The Neumann gap of a polyomino of 20 squares

· · · A B · ·
· · · C D E ·
· · F G H I J
· · · K L · ·
M N O P Q R ·
· S · T · · ·

With ∂ψ/∂n = 0 on the boundary of these 20 unit squares, the continuum −∇² has λ₁ = 0. Bound λ₂. Where does the comparison with a graph lose?

Bounds are rounded outwards (lower ones down, upper ones up). Widths come from the printed bounds.

Let m be the mean of ψ on a square. Over adjacent pairs, Σ(m − m′)² ≤ ∫|∇ψ|², and the variance within the squares is at most ∫|∇ψ|²/π². Adding the variances between and within them gives 1/λ₂ ≤ 1/a + 1/π², where a is the gap of the squares' graph Laplacian.

Dropping BD, DH, EI, KL and PQ leaves a tree. Join every pair of squares by its path. By Cauchy–Schwarz, 20/a is at most the largest total length of the paths through one link.

link | smaller side | sizes | each side's summed distances to it | total length
GK | KMNOPST | 7, 13 | 16, 27 | 7×13 + 13×16 + 7×27 = 488
KP | MNOPST | 6, 14 | 10, 40 | 6×14 + 14×10 + 6×40 = 464
GH | HIJLQR | 6, 14 | 9, 35 | 6×14 + 14×9 + 6×35 = 420
OP | MNOS | 4, 16 | 5, 55 | 4×16 + 16×5 + 4×55 = 364
CG | ABCDE | 5, 15 | 6, 39 | 5×15 + 15×6 + 5×39 = 360
NO | MNS | 3, 17 | 2, 71 | 3×17 + 17×2 + 3×71 = 298
HL | LQR | 3, 17 | 3, 52 | 3×17 + 17×3 + 3×52 = 258
LQ | QR | 2, 18 | 1, 69 | 2×18 + 18×1 + 2×69 = 192
AC | AB | 2, 18 | 1, 57 | 2×18 + 18×1 + 2×57 = 168
CD | DE | 2, 18 | 1, 57 | 2×18 + 18×1 + 2×57 = 168
HI | IJ | 2, 18 | 1, 55 | 2×18 + 18×1 + 2×55 = 164
MN | M | 1, 19 | 0, 89 | 19 + 89 = 108
NS | S | 1, 19 | 0, 89 | 19 + 89 = 108
QR | R | 1, 19 | 0, 87 | 19 + 87 = 106
AB | B | 1, 19 | 0, 75 | 19 + 75 = 94
DE | E | 1, 19 | 0, 75 | 19 + 75 = 94
IJ | J | 1, 19 | 0, 73 | 19 + 73 = 92
PT | T | 1, 19 | 0, 63 | 19 + 63 = 82
FG | F | 1, 19 | 0, 49 | 19 + 49 = 68

So a ≥ 5/122 and λ₂ ≥ 0.0408. The full Laplacian has the diagonal (2, 2, 3, 4, 2, 1, 4, 4, 3, 1, 3, 3, 1, 3, 2, 4, 3, 1, 1, 1). With 0.107 taken off it, the pivots are 1.89, 1.36, 2.16, 2.27, 1.45, 0.893, 2.07, 2.42, 1.34, 0.145, 1.15, −5.02, 0.893, 1.77, 1.33, 3.29, 3.00, 0.560, 0.032, 0.0090. Only L's is negative, so a > 0.107 and λ₂ ≥ 0.105. From above, try a bilinear ψ with these corner values:

  ·   ·   · −11 −11 −11   ·   ·
  ·   ·   · −10 −10 −11 −10   ·
  ·   ·  −6  −7  −8  −9 −10 −11
  ·   ·  −6  −4  −4  −6 −10 −11
 24  22  17   6   1   0   1   ·
 24  22  18   9   5   1   1   ·
  ·  21  22   7   8   ·   ·   ·

Summed from A to T, ∫|∇ψ|² = (6 + 4 + 40 + 30 + 10 + 24 + 76 + 88 + 60 + 6 + 400 + 196 + 24 + 124 + 628 + 196 + 84 + 4 + 52 + 40)/6 = 1046/3, ∫ψ² = (3972 + 4162 + 2776 + 3264 + 3604 + 1200 + 1228 + 1684 + 2784 + 3972 + 196 + 280 + 19056 + 14104 + 5938 + 1090 + 150 + 22 + 15520 + 1906)/36 = 21727/9 and ∫ψ = 3/2. Without its mean, ψ gives λ₂ ≤ 0.145. On triangles of diameter h, Crouzeix–Raviart elements with Liu's correction, and conforming linear ones, give these lower and upper bounds:

h | edges | lower | upper | width/upper | time
1 | 136 | 0.114 | 0.147 | 22% | 10 ms
1/2 | 512 | 0.122 | 0.136 | 10% | 20 ms
1/4 | 1984 | 0.1264 | 0.1315 | 3.9% | 50 ms
1/8 | 7808 | 0.1279 | 0.1300 | 1.6% | 0.3 s (also bounding λ₃ to λ₆)

Test each step on an accurate normalized trial state, of energy 0.1289 (uncertified). Its Σ(m − m′)² is 0.108, which is 84% of that energy. Its means carry 99.0% of the norm, and their Rayleigh quotient on the graph is 0.109, against a ≈ 0.107. The largest jumps in m are 0.16 at OP, 0.15 at NO, 0.11 at KP and 0.11 at GK.